Temple and Schur bounds for V₄ as a square with coupled diagonals

Sites 1, 3 are V³⁺ (s = 1); sites 2, 4 are V⁴⁺ (s = 1/2). H = Σ J Sᵢ·Sⱼ over 6 bonds (model values, cm⁻¹):
J = 60 on 2–4
J = 25 on 1–3
J = 20 on 1–2, 2–3, 3–4
J = 15 on 1–4
Bound E(S), the lowest energy of total spin S, and find the ground state's spin.

Bounds are rounded outwards (lower ones down, upper ones up), and the squared elements w and the terms of Schur's sum are rounded up. Errors and differences come from the printed numbers.

With S(…) summing spins, H is H₀ = 25 S₁·S₃ + 60 S₂·S₄ + 20 S(1,3)·S(2,4) plus V = −5 S₁·S₄. If S(1,3) and S(2,4) have spins a and b, H₀ has Kambe's levels ε = 2.5 a(a+1) + 20 b(b+1) + 10 S(S+1) − 95. Also −5 S₁·S₄ ≥ −5×1×(1/2) = −2.5.

By Weyl, a sector's nth level is at least its nth ε − 2.5; ρ is this bound for n = 2. Its first Kambe state has ⟨H⟩ = η ≥ E, where each bond of V adds J × projection factors × the dot product of the groups it joins. V's squared elements w to other states follow from 6j symbols, and only nonzero ones are listed. Temple gives E ≥ η − Σw/(ρ − η) if η < ρ. The Schur complement gives E ≥ L if L < ρ and Σ w/(ε − 2.5 − L) ≤ η − L.

S = 1, 4 multiplets: (a, b) = (1, 0) at ε = −70, (0, 1) at −35, (1, 1) at −30, (2, 1) at −20.
  η = −70 + 0 = −70, and ρ = −37.5.
  To (0, 1) at −35: w = 5²×1/6 < 4.167
  To (1, 1) at −30: w = 5²×1/8 = 3.125
  To (2, 1) at −20: w = 5²×5/24 < 5.209
  Temple: E ≥ −70 − 12.501/32.5 ≥ −70.385.
  Schur: L = −70.319 works, as 4.167/32.819 + 3.125/37.819 + 5.209/47.819 ≤ 0.127 + 0.0827 + 0.109 = 0.3187 ≤ 0.319.

S = 0, 2 multiplets: (a, b) = (0, 0) at ε = −95, (1, 1) at −50.
  η = −95 + 0 = −95, and ρ = −52.5.
  To (1, 1) at −50: w = 5²×1/2 = 12.5
  Temple: E ≥ −95 − 12.5/42.5 ≥ −95.295.
  Schur: L = −95.293 works, as 12.5/42.793 ≤ 0.2922 ≤ 0.293.

Diagonalization certifies −70.2821 ≤ E(1) ≤ −70.2820. Errors from that upper end, relative to η − E ≈ −70 + 70.282 = 0.282, with Schur and Ritz keeping the lowest Kambe states exactly:
  Weyl: ≥ −72.5 (787%)
  Temple: ≥ −70.385 (37%)
  1 state: ≥ −70.319 (13%), ≤ −70 (100%)
  2 states: ≥ −70.296 (5.0%), ≤ −70.118 (58%)
  3 states: ≥ −70.296 (5.0%), ≤ −70.180 (36%)
Second-order perturbation theory, −70 − 4.167/35 − 3.125/40 − 5.209/50 ≈ −70.301, is too low by 6.7% of η − E.

For other spins Weyl gives E(2) ≥ −22.5 from (2, 0), E(3) ≥ 77.5 from (2, 1). So S = 0 is lowest, by between −70.2821 + 95 = 24.7179 and −70.282 + 95.293 = 25.011 cm⁻¹.